The one-dimensional soft-Coulomb model of [H–He–H–H–H]²⁺

Four electrons on a continuous line repel by w(r) = 1/√(r² + 0.5625), in atomic units. Fixed nuclei of charges 1, 2, 1, 1 and 1 at x = −6, −3, 0, 3 and 6 attract each with v(x) = −1/√((x + 6)² + 0.5625) − 2/√((x + 3)² + 0.5625) − 1/√(x² + 0.5625) − 1/√((x − 3)² + 0.5625) − 1/√((x − 6)² + 0.5625). E is the lowest singlet, and E′ the lowest triplet. Nuclear repulsion is not included.

Bounds, including those on v, orbital energies and Onsager's cost, are rounded outwards (lower ones down, upper ones up). Gaps and the percentage recovered come from the printed numbers.

Cutting the line at ±13 with Neumann conditions can only lower E, and v ≥ −0.534 outside. With one, two, three or four electrons out there, their repulsion dropped and the rest bounded as below, the energy is at least −6.569 − 0.534 = −7.103, −4.895 − 2 × 0.534 = −5.963, −2.869 − 3 × 0.534 = −4.471 or −4 × 0.534 = −2.136. So a lower bound for |x| < 13 holds on the whole line, up to −7.103.

At the nuclei, v(−6) = −4/3 − 2/√9.5625 − 1/√36.5625 − 1/√81.5625 − 1/√144.5625 = −2.339, v(−3) = −1/√9.5625 − 8/3 − 1/√9.5625 − 1/√36.5625 − 1/√81.5625 = −3.590, v(0) = −1/√36.5625 − 2/√9.5625 − 4/3 − 1/√9.5625 − 1/√36.5625 = −2.634, v(3) = −1/√81.5625 − 2/√36.5625 − 1/√9.5625 − 4/3 − 1/√9.5625 = −2.422 and v(6) = −1/√144.5625 − 2/√81.5625 − 1/√36.5625 − 1/√9.5625 − 4/3 = −2.127. Inside the cuts, orbitals 1 to 6 have energies of at least −2.869, −2.246, −2.026, −1.928, −1.687, −1.557. Dropping w gives E ≥ −2 × 2.869 − 2 × 2.246 = −10.230.

Onsager: w is positive definite, so the four electrons with countercharges 0.5, 1.3, 0.7, 0.6 and 0.4 at −6, −3, 0, 3 and 6 have energy ≥ 0, self-terms included. In place of their repulsion, v becomes −0.5/√((x + 6)² + 0.5625) − 0.7/√((x + 3)² + 0.5625) − 0.3/√(x² + 0.5625) − 0.4/√((x − 3)² + 0.5625) − 0.6/√((x − 6)² + 0.5625), at a cost of ½(4 + 0.5² + 1.3² + 0.7² + 0.6² + 0.4²)w(0) + 2.22w(3) + 1.41w(6) + 0.82w(9) + 0.2w(12) ≤ 5.692. The new levels inside the cuts give E ≥ −2 × 0.996 − 2 × 0.847 − 5.692 = −9.378, recovering 35% of w's effect (about 2.44).

A preliminary trial state gives E ≤ −7.77. Bazley's inequality w ≥ P[P(w + c)⁻¹P]⁻¹P − c holds for any projection P and shift c > 0. If P keeps the orbital products with energy under the cutoff −7.77 + 6c, all others stay at or above −7.77, and a finite matrix gives the bound. Projected singly, the pairs in the orbitals (1,1,2,2), even or odd under exchange, would trade means for harmonic means:
pair | number | ⟨w⟩ | 1/⟨1/(w + 0.02)⟩ − 0.02
(1,1) even | 1 | 0.940 | 0.820
(1,2) odd | 3 | 0.440 − 0.053 ≈ 0.387 | 0.325
(1,2) even | 1 | 0.440 + 0.053 ≈ 0.493 | 0.364
(2,2) even | 1 | 0.684 | 0.463
First order is about −10.230 + 0.940 + 3 × 0.387 + 0.493 + 0.684 ≈ −6.952. The cutoff −7.65 keeps 176 singlets and gives −7.815. The best trial state's main configurations in the first eight orbitals have these uncertified weights.
orbitals | energy | in that matrix's lowest state | in the best trial state
(1,1,2,4) | −2 × 2.869 − 2.246 − 1.928 = −9.912 | 0.2437 | 0.2380
(1,1,2,3) | −2 × 2.869 − 2.246 − 2.026 = −10.010 | 0.2342 | 0.2240
(1,1,2,5) | −2 × 2.869 − 2.246 − 1.687 = −9.671 | 0.1683 | 0.1550
(1,1,2,2) | −2 × 2.869 − 2 × 2.246 = −10.230 | 0.0799 | 0.0790
(1,2,3,4) | −2.869 − 2.246 − 2.026 − 1.928 = −9.069 | 0.0353 | 0.0436
(1,1,2,6) | −2 × 2.869 − 2.246 − 1.557 = −9.541 | 0.0436 | 0.0412
(1,1,3,6) | −2 × 2.869 − 2.026 − 1.557 = −9.321 | 0.0341 | 0.0339
all others | – | 0.1609 | 0.1853

Rayleigh–Ritz with walls at ±13 gives upper bounds, and gaps are relative to w's effect, 2.44.
c | cutoff | Neumann states | lower | upper | gap | time
0.02 | −7.65 | 176 | −7.815 | −7.778 | 1.5% | 90 ms
0.15 | −6.87 | 445 | −7.800 | −7.784 | 0.66% | 0.18 s
0.3 | −5.97 | 1085 | −7.7938 | −7.7858 | 0.33% | 0.71 s
With fewer states, Neumann cuts at ±8 give −7.815 inside and −7.719 outside, and walls there give −7.771. Neumann cuts at ±10 give −7.801 inside and −7.335 outside, and walls there give −7.783. Altogether −7.7938 ≤ E ≤ −7.7858.

The same method encloses the other state.
state | bound without w (inside the cuts) | main orbitals and weight | lower | upper | minus E
lowest triplet | −10.010 | (1,1,2,5), 26% | −7.7733 | −7.7654 | [0.0125, 0.0284]

Moving the five nuclei gives:
spacings | nuclear repulsion | that plus E | E′ − E (≥ 0 by Lieb–Mattis)
2, 2, 2, 2 | 6w(2) + 4w(4) + 3w(6) + w(8) = 4.4125 | [−4.9620, −4.9535] | [0.0830, 0.1064]
2.5, 2.5, 2.5, 2.5 | 6w(2.5) + 4w(5) + 3w(7.5) + w(10) = 3.5877 | [−4.878, −4.866] | [0.032, 0.058]
3, 3, 3, 3 | 6w(3) + 4w(6) + 3w(9) + w(12) = 3.01716 | [−4.7767, −4.7686] | [0.0125, 0.0284]
3.5, 3.5, 3.5, 3.5 | 6w(3.5) + 4w(7) + 3w(10.5) + w(14) = 2.6007 | [−4.703, −4.684] | [0, 0.030]
4.5, 4.5, 4.5, 4.5 | 6w(4.5) + 4w(9) + 3w(13.5) + w(18) = 2.0355 | [−4.613, −4.582] | [0, 0.032]
The total rises at each step outwards.